Quantum bond vibrations in a C₁₀H₁₀²⁻ skeleton with one six-membered ring

In a Su–Schrieffer–Heeger model without Coulomb terms, 12 π electrons in all, each of spin ½, move on 10 carbon atoms, bonded along 1–2–3–4–5–6–7–8–9–10–5. The one-electron matrix h has −t on each of the 10 bonds, and each t is the coordinate of its own untruncated oscillator, with the potential (t − 1)²/κ and the quantum ω. In units of an unstrained bond's hopping, κ = 0.5 and ω = 0.1. Enclose the ground energy E, counted from the free oscillators' zero-point energy.

Bounds are rounded outwards (lower ones down, upper ones up), and both terms of a bond's energy are rounded so as to lower it. The tables' gaps come from the printed numbers.

At t = 1, det(x + h) = (x − 1)(x + 1)(x⁸ − 9x⁶ + 25x⁴ − 23x² + 4). The occupied Hückel levels are −2.154, −1.650, −1.188, −1.000, −0.474, 0.474, which before rounding give −11.985. A Lewis structure that doubles 1–2, 3–4, 5–10, 6–7, at t = 1.5, gives E ≤ −4·2.5 = −10.

At any geometry the electrons' energy is at least −tr|X| + 2μ, with X = h − μ, and tr|X| ≤ tr(A + XA⁻¹X)/2 for every matrix A > 0. That is quadratic in the t's, so H lies above a set of softened harmonic oscillators. For μ = 0 and a diagonal A, each atom adds −A/2. A bond gains −ct², with c the mean of 1/A on its two atoms, and its ground energy is −c/(1 − κc) + (ω/2)(√(1 − κc) − 1).
A = 1.9, as in McClelland's bound, gives E ≥ −10·0.95 − 10(0.7143 + 0.0071) = −16.714. Better, take A = 1.4 on the one atom with one bond, 1.9 on the eight atoms with two bonds and 2.3 on the one atom with three bonds:
one bond of type 1–2: c = 165/266, 1 − κc = 367/532, energy −0.8992 − 0.0085
six bonds of type 2–2: c = 10/19, 1 − κc = 14/19, energy −0.7143 − 0.0071
three bonds of type 2–3: c = 210/437, 1 − κc = 332/437, energy −0.6326 − 0.0065
So E ≥ −(1·1.4 + 8·1.9 + 1·2.3)/2 − 1·0.9077 − 6·0.7214 − 3·0.6391 = −16.6034.

From above, relaxing the bonds to t = 1 + κp, with p the bond order, moves the levels to −2.78, −2.15, −1.54, −1.37, −0.55, 0.55, at an elastic cost of 1.852. From the unrounded levels, that determinant gives E ≤ −13.830, and mixing in states with one phonon and one electron–hole pair gives E ≤ −13.861 (10 ms). The unrounded levels' HOMO–LUMO gap goes from 0.526 to 0.815. The tables give upper minus lower bound relative to the upper bound's gain over Hückel, here 1.876. The choice A = |X|, with μ at the Fermi level, makes the inequality exact at one geometry. At the relaxed one its diagonal is 1.35, 1.85, 1.76, 1.71, 2.10, 1.73, 1.80, 1.77, 1.80, 1.73. The first two rows are worked above, and each later bound is a separate certificate with a full matrix A.
A | E ≥ | gap
a number | −16.714 | 152%
by number of bonds | −16.6034 | 146%
|X| with every t ≈ 1.30 | −14.056 | 10%
|X| at the relaxed geometry | −13.977 | 6.2%
optimized (20 ms) | −13.972 | 5.9%

At the relaxed geometry the comparison potential touches the true one and is convex, so for classical nuclei that geometry is the global minimum (to 10⁻⁶ in energy). The optimized A leaves frequencies of 0.62, 0.64, 0.67, 0.69, 0.70, 0.73, 0.76, 0.80, 0.82, 0.84 times ω. Against the determinant it loses 0.142, 2.7% of that in the potential's minimum and 97.3% in zero-point energy, while the phonon admixture gains 0.031. Uncertified:
bonds | Hückel p | relaxed t | mean t in the lower bound
1–2 | 0.61 | 1.32 | 1.32
2–3 | 0.68 | 1.34 | 1.33
3–4 | 0.44 | 1.20 | 1.22
4–5 | 0.61 | 1.32 | 1.31
5–6, 5–10 | 0.49 | 1.24 | 1.24
6–7, 9–10 | 0.72 | 1.37 | 1.36
7–8, 8–9 | 0.61 | 1.30 | 1.30

one change | range of relaxed t | E ≥, relaxed A | E ≥, optimized A | E ≤ | gap
ω = 0.03 | as above | −13.875 | −13.874 | −13.840 | 1.8%
ω = 0.3 | as above | −14.270 | −14.232 | −13.912 | 17%
ω = 0.5 | as above | −14.563 | −14.473 | −13.954 | 26%
ω = 1 | as above | −15.294 | −15.018 | −14.034 | 48%
κ = 0.1 | 1.04 to 1.07 | −12.387 | −12.386 | −12.360 | 6.9%
κ = 0.2 | 1.08 to 1.15 | −12.786 | −12.785 | −12.736 | 6.5%
κ = 0.3 | 1.13 to 1.22 | −13.184 | −13.182 | −13.111 | 6.3%
κ = 1.2 | 1.45 to 1.90 | unstable | −16.730 | −16.491 | 5.3%
κ = 1.5 | 1.55 to 2.14 | unstable | −17.933 | −17.621 | 5.5%